Weighted clusters for the spin-1/2 Heisenberg model on a five-coordinated hexagonal net, J = (1, 1, 1)

Spins 1/2 sit on an infinite five-coordinated hexagonal net. Its 3D cell has six sites (A1 to A6), and A2(−1,−1,0) is A2 shifted by (−1,−1,0) cells. Each cell's 15 bonds form three symmetry classes:
class 1, J₁ = 1: A1–A2, A1–A2(−1,−1,0), A3–A5, A3–A5(−1,0,0), A4–A6, A4–A6(0,1,0) (making chains)
class 2, J₂ = 1: A1–A3, A2–A4(0,0,−1), A5–A6 (making dimers)
class 3, J₃ = 1: A1–A6(0,0,−1), A1–A6(−1,0,−1), A2–A5, A2–A5(0,1,0), A3–A4, A3–A4(−1,−1,0) (making chains)
H = Σ J Sᵢ·Sⱼ counts each bond once, with ħ = 1. Bound the ground-state energy per site, e.

Bounds are rounded outwards (lower ones down, upper ones up), and a tiny safety margin can shift even round values. Unless stated otherwise, gaps and percentages come from the printed numbers.

Let c₁, c₂, c₃ be the means of ⟨S·S⟩ over each class. Then e = c₁ + 0.5 c₂ + c₃. Adding angular momenta shows 2c₁ + c₂ + 2c₃ ≥ −7/4 on a five-arm star (A1, A2, A3, A6(0,0,−1), A2(−1,−1,0), A6(−1,0,−1)). Multiplying by 0.5 gives e ≥ −0.8750.

Any state bounds e from above. These repeat a unit along the given cell vectors, perhaps with commuting or disjoint gates on top, so that interval arithmetic can evaluate them on the infinite lattice.
optimized unit | repeated by | e ≤
six unentangled spins | (1,0,0) (0,1,0) (0,0,1) | −0.625 + 10⁻⁶
six spins with 15 commuting gates exp(−iθSᶻSᶻ), one a bond, in local axes | (1,0,0) (0,1,0) (0,0,1) | −0.7617
one 12-site cluster | (1,1,−1) (1,0,0) (0,1,1) | −0.7072
one 12-site cluster joined by three 4-site gates | (1,2,0) (1,0,0) (0,0,1) | −0.7510

For Anderson's cluster bound, spread one cell's total couplings, 6 for c₁, 3 for c₂ and 6 for c₃, over the matching terms in a cluster, to make an operator W. Averaged over its symmetry copies, ⟨W⟩ = 6e in the ground state, so e ≥ λ/6 for its lowest eigenvalue λ. The weights can be tuned, and other terms added with weights that cancel over equivalent places, since neither changes that average. These are six of 50 clusters tried with tuned weights, each the best trade-off of bound and simplicity in its size range, except V, picked as a weaker contrast:
I, A1 with its five neighbours: A1, A3, A2, A2(−1,−1,0), A6(0,0,−1), A6(−1,0,−1)
II, A1 with its five neighbours and two further sites: A1, A3, A2, A2(−1,−1,0), A6(0,0,−1), A6(−1,0,−1), A5(0,0,−1), A5(−1,0,−1)
III, a class-2 bond with its eight neighbours and one further site: A1, A3, A2, A5, A5(−1,0,0), A2(−1,−1,0), A4, A6(−1,0,−1), A6(0,0,−1), A4(−1,−1,0), A4(0,0,−1)
IV, A1 with its five neighbours and six further sites: A1, A3, A2, A2(−1,−1,0), A6(0,0,−1), A6(−1,0,−1), A4(0,0,−1), A4(−1,−1,−1), A5, A5(−1,0,0), A4, A4(−1,−1,0)
V, a hexagon with six of its 14 neighbours: A1, A2, A5, A2(0,−1,0), A1(1,0,0), A6(0,0,−1), A6, A5(0,0,−1), A3, A3(1,0,0), A4(0,0,−1), A4(0,−1,−1)
VI, a class-2 bond with its eight neighbours and four further sites: A1, A3, A2, A5, A5(−1,0,0), A2(−1,−1,0), A4, A6(−1,0,−1), A6(0,0,−1), A4(−1,−1,0), A4(0,0,−1), A6(−1,0,0), A6, A2(−1,0,0)

The table has certified lower bounds on e, with the number of free weights in brackets. The gap is from a row's best bound to the best trial state's energy, relative to that energy's magnitude, 0.7617.
cluster | sites | bonds by class | equal weights | tuned weights | added pair terms | added four-site terms | gap | seconds
I | 6 | 2+1+2 | −0.8751 | none free | −0.8751 (1) | none free | 15% | <0.1
II | 8 | 2+3+2 | −0.9401 | −0.8751 (1) | −0.8751 (4) | none free | 15% | 0.3
III | 11 | 5+2+6 | −0.9457 | −0.8697 (10) | −0.8609 (36) | not run | 13% | 2
IV | 12 | 6+3+6 | −0.9542 | −0.8650 (5) | −0.8523 (17) | not run | 12% | 1
V | 12 | 6+6+4 | −0.9060 | −0.8741 (2) | −0.8626 (6) | −0.8625 (24) | 13% | 1
VI | 14 | 7+4+7 | −0.9560 | −0.8598 (15) | −0.8402 (64) | not run | 10% | 35
On VI, tuned weights close 50% of the gap from −0.9560 and added pair terms 10%.

Number the sites of VI from 1 to 14. Each row's terms share its weight evenly.
for | terms | equal weight | mean in a ground state of that W | tuned weight
c₁ | 1–3 | 6/7 | −0.330 | 1.12
c₁ | 1–6 | 6/7 | −0.340 | 1.12
c₁ | 2–4 | 6/7 | −0.363 | 1.64
c₁ | 2–5 | 6/7 | −0.272 | 1.85
c₁ | 7–13 | 6/7 | −0.566 | 0.13
c₁ | 9–11 | 6/7 | −0.572 | 0.03
c₁ | 10–12 | 6/7 | −0.603 | 0.11
c₂ | 1–2 | 0.75 | −0.244 | 2.56
c₂ | 3–11 | 0.75 | −0.364 | 0.05
c₂ | 4–13 | 0.75 | −0.368 | 0.14
c₂ | 5–12 | 0.75 | −0.276 | 0.25
c₃ | 1–8 | 6/7 | −0.385 | 1.05
c₃ | 1–9 | 6/7 | −0.305 | 1.07
c₃ | 2–7 | 6/7 | −0.343 | 1.56
c₃ | 2–10 | 6/7 | −0.294 | 1.55
c₃ | 3–4 | 6/7 | −0.391 | 0.16
c₃ | 5–6 | 6/7 | −0.386 | 0.3
c₃ | 5–14 | 6/7 | −0.449 | 0.31
Equal weights let c₁ be −0.603 on 10–12 but −0.272 on the equivalent 2–5. Tuning gives these two terms the weights 0.11 and 1.9, and both means become −0.350 in a mixture of the tuned W's lowest states. For total Sᶻ = 0, 1, 2, 3, 4, W's lowest levels are −5.1586, −5.1586, −5.1203, −4.8848, −4.5204, and no other sector goes below the least of them. With these rounded weights, interval Cholesky factorization proves W ≥ −5.1587, so e ≥ −0.8598.

That optimum still tells apart operators that the lattice makes equivalent. Added terms equalize the sets (a), (b) and (c) in turn, each the best of up to four tried, using 18 of the 49 further free weights.
set | added terms | mean just before its turn | weight
(a) | S·S on 1–4 | 0.232 | −0.15
(a) | S·S on 1–5 | 0.220 | −0.72
(a) | S·S on 1–11 | 0.220 | 0.02
(a) | S·S on 2–3 | 0.226 | −0.1
(a) | S·S on 2–6 | 0.233 | 0.28
(a) | S·S on 2–12 | 0.210 | −0.54
(a) | S·S on 2–13 | 0.204 | −1.55
(a) | S·S on 3–9 | 0.248 | 0.68
(a) | S·S on 4–7 | 0.248 | 0.7
(a) | S·S on 5–10 | 0.244 | 0.77
(a) | S·S on 6–8 | 0.246 | 0.28
(a) | S·S on 8–14 | 0.232 | 0.33
(b) | S·S on 1–14 | −0.198 | 0.34
(b) | S·S on 7–12 | −0.296 | −0.08
(b) | S·S on 8–11 | −0.293 | −0.03
(b) | S·S on 10–13 | −0.381 | −0.23
(c) | S·S on 2–14 | 0.217 | −0.52
(c) | S·S on 3–8 | 0.233 | 0.18
(c) | S·S on 4–10 | 0.232 | 0.04
(c) | S·S on 5–7 | 0.232 | 0.06
(c) | S·S on 6–9 | 0.236 | 0.24
The 18 earlier weights are now 1.54, 1.52, 1.36, 1.5, −0.03, 0.06, 0.05, 2.75, 0.05, −0.03, 0.23, 1.45, 1.53, 1.31, 1.39, 0.01, 0.15, 0.16. With this rounding, W ≥ −5.0565, so e ≥ −0.8428, a gain of 0.017. With unrounded weights, the three steps bring 68.6%, 27.6% and 3.8% of the gain. The table's −0.8402 comes from a separate certificate, with all 64 free weights tuned to seven decimals.

The best lower bound is the table's entry for VI with added pair terms, whose certificate isn't printed. So −0.8402 ≤ e ≤ −0.7617, which is 0.1367 to 0.2152 below the unentangled state's −0.625. Quantum Monte Carlo on 864 sites at temperature 1/40 gives an uncertified −0.7789 ± 0.0001, 78% of the way from the lower bound to the upper.
uncertified mean | optimum of cluster VI | best trial state | difference × coefficient in e
c₁ | −0.3406 | −0.3047 | 0.0359
c₂ | −0.3281 | −0.3047 | 0.0117
c₃ | −0.3356 | −0.3047 | 0.0309
The last column adds up to 0.0785, which is cluster VI's gap.

Retuning cluster IV, without added terms, at other values of J₂ gives these bounds, beside its uncertified means:
J₂ | e ≥ | c₁ | c₂ | c₃
0.25 | −0.7626 | −0.37 | −0.22 | −0.37
0.5 | −0.7918 | −0.36 | −0.25 | −0.36
0.75 | −0.8259 | −0.36 | −0.29 | −0.36
1.25 | −0.9092 | −0.34 | −0.37 | −0.34
1.5 | −0.9583 | −0.32 | −0.41 | −0.33
2 | −1.0701 | −0.29 | −0.48 | −0.30
Used as a trial state at another J₂, the original ground state has energy e + (0.5 c₂)(J₂ − 1), which can't be below that row's bound. Since e ≤ −0.7617, J₂ = 2 gives c₂ ≥ (−1.0701 + 0.7617)/0.5 ≥ −0.617 and J₂ = 0.25 gives c₂ ≤ (−0.7626 + 0.7617)/(−0.375) ≤ 0.003.